A one-dimensional cluster A₂BC with contact forces

The real line holds two bosons A of mass 1, one particle B of mass 9 and a fixed centre C. H = Σpᵢ²/2mᵢ + Σgᵢⱼδ(xᵢ − xⱼ) over six pairs (ħ = 1), where g(AA) = −4, g(AB) = −3, g(AC) = 1 and g(BC) = −1. Is A₂BC stable, and where is the bottom E of its spectrum?

Decimal bounds are rounded outwards (lower ones down, upper ones up). Percentages come from the printed bounds.

A pair of reduced mass μ has the cusp exp(−κ|x|), with κ = −μg: κ(AA) = 4 × 1/2 = 2, κ(AB) = 3 × 9/10 = 27/10, κ(AC) = −1 × 1 = −1 and κ(BC) = 1 × 9 = 9. So A₂ is bound at −½ × 2 × 4 = −4, AB is bound at −½ × 27/10 × 3 = −81/20 and BC is bound at −½ × 9 × 1 = −9/2.

Share each particle's kinetic energy equally among its attractive pairs (two for A, three for B), which then have reduced masses μ(AA) = 1, μ(AB) = 54/29 and μ(BC) = 27. Dropping the AC repulsion leaves E ≥ −Σμg²/2 = −2219/58 ≥ −38.2587.

Barta: E is at least the least Hψ/ψ of any positive ψ. The product ψ of the six cusps cancels every δ, and decays in each gap at the rate a = Σκ of the pairs spanning it. With vᵢ = −∂ᵢ ln ψ/mᵢ, the six orderings up to reflection have
ordering | a | v | Hψ/ψ = −Σ½mv² | probability, rounded to sum to 1
AABC | 37/10, 17/5, 7 | −37/10, 3/10, −2/5, 0 | −1369/200 − 9/200 − 18/25 = −761/100 | 0.4066
AACB | 37/10, 17/5, 72/5 | −37/10, 3/10, 0, 8/5 | −1369/200 − 9/200 − 288/25 = −1841/100 | 0.1977
ABAC | 37/10, 127/10, 7 | −37/10, −1, 57/10, 0 | −1369/200 − 9/2 − 3249/200 = −2759/100 | 0.1089
ABCA | 37/10, 127/10, 37/10 | −37/10, −1, 0, 37/10 | −1369/200 − 9/2 − 1369/200 = −1819/100 | 0.2059
ACAB | 37/10, 127/10, 72/5 | −37/10, 0, −17/10, 8/5 | −1369/200 − 289/200 − 288/25 = −1981/100 | 0.0529
BAAC | 72/5, 127/10, 7 | −8/5, 17/10, 57/10, 0 | −288/25 − 289/200 − 3249/200 = −2921/100 | 0.0280
The least value, in BAAC, proves E ≥ −2921/100 = −29.2100. The probabilities go as 1/Πa, and averaging with their unrounded values gives E ≤ −15.3486.

The v need not be a gradient. Squaring ∂ᵢ + mᵢvᵢ proves E ≥ −max Σ½mv² whenever the separation speeds of two neighbours, before and after their exchange, add up to at least −2g: 8 for AA, 6 for AB, −2 for AC and 2 for BC. The centre C keeps v = 0. The optimum rounds to this, with v reversed and negated in mirror images.
ordering | v | Σ½mv²
AABC | −5.69, −1.69, −0.28, 0 | 17.9689
AACB | −2.81, 1.19, 0, 1.72 | 17.9689
ABAC | −3.97, −0.1, 4.49, 0 | 18.0055
ABCA | −4.56, −1, 0, 2.49 | 17.99685
ACAB | −3.36, 0, −0.81, 1.63 | 17.9289
BAAC | −0.77, 1.36, 5.36, 0 | 17.95765
In ABAC, for instance, AB has 3.87 + 2.13 = 6 with BAAC, BA has 4.59 + 1.41 = 6 with AABC and AC has −4.49 + 2.49 = −2 with ABCA. Hence E ≥ −18.0055.

For an upper bound, let the rate in a gap depend freely on the two groups that it separates: a = 4.6 for A–ABC, 5.9 for B–A₂C, 0.01 for C–A₂B, 5.9 for A₂–BC and 4.6 for AB–AC.
ordering | probability, rounded to sum to 1 | v | Σ½mv² | contacts Σga
AABC | 0.3040 | −4.6, −1.3, 589/900, 0 | 13.35 | −18.4 − 17.7 − 0.01 = −36.11
AACB | 0.0005 | −4.6, −1.3, 0, 59/90 | 13.36 | −18.4 + 5.9 − 5.9 = −18.4
ABAC | 0.3899 | −4.6, 0, 4.59, 0 | 21.11 | −13.8 − 13.8 + 0.01 = −27.59
ABCA | 0.0009 | −4.6, 0, 0, 4.6 | 21.16 | −13.8 − 4.6 + 4.6 = −13.8
ACAB | 0.0007 | −4.6, 0, −1.3, 59/90 | 13.36 | 4.6 + 4.6 − 17.7 = −8.5
BAAC | 0.3040 | −59/90, 1.3, 4.59, 0 | 13.31 | −17.7 − 18.4 + 0.01 = −36.09
The unrounded entries give E ≤ −16.3617, and sums of 3, 8 and 24 such functions, with identical particles told apart and then symmetrized, give −16.4230, −16.4554 and −16.4635 (1.3 s).

Against E ≤ −16.4635, relative gaps are 132% for shared kinetic energy, 77% for Barta and 9.2% for the unrounded v, whose bound is −17.9803 (20 ms). Dropping the AC repulsion lowers that to −21.586.

The same bound on the fragments gives thresholds of at least −16.6051 for C + A₂B, −17/2 for A₂ + BC, at least −7.1723 for A + ABC, −81/20 for AB + AC and at least −4.0001 for B + A₂C. The upper bound is not below the value for C + A₂B, so stability is left open.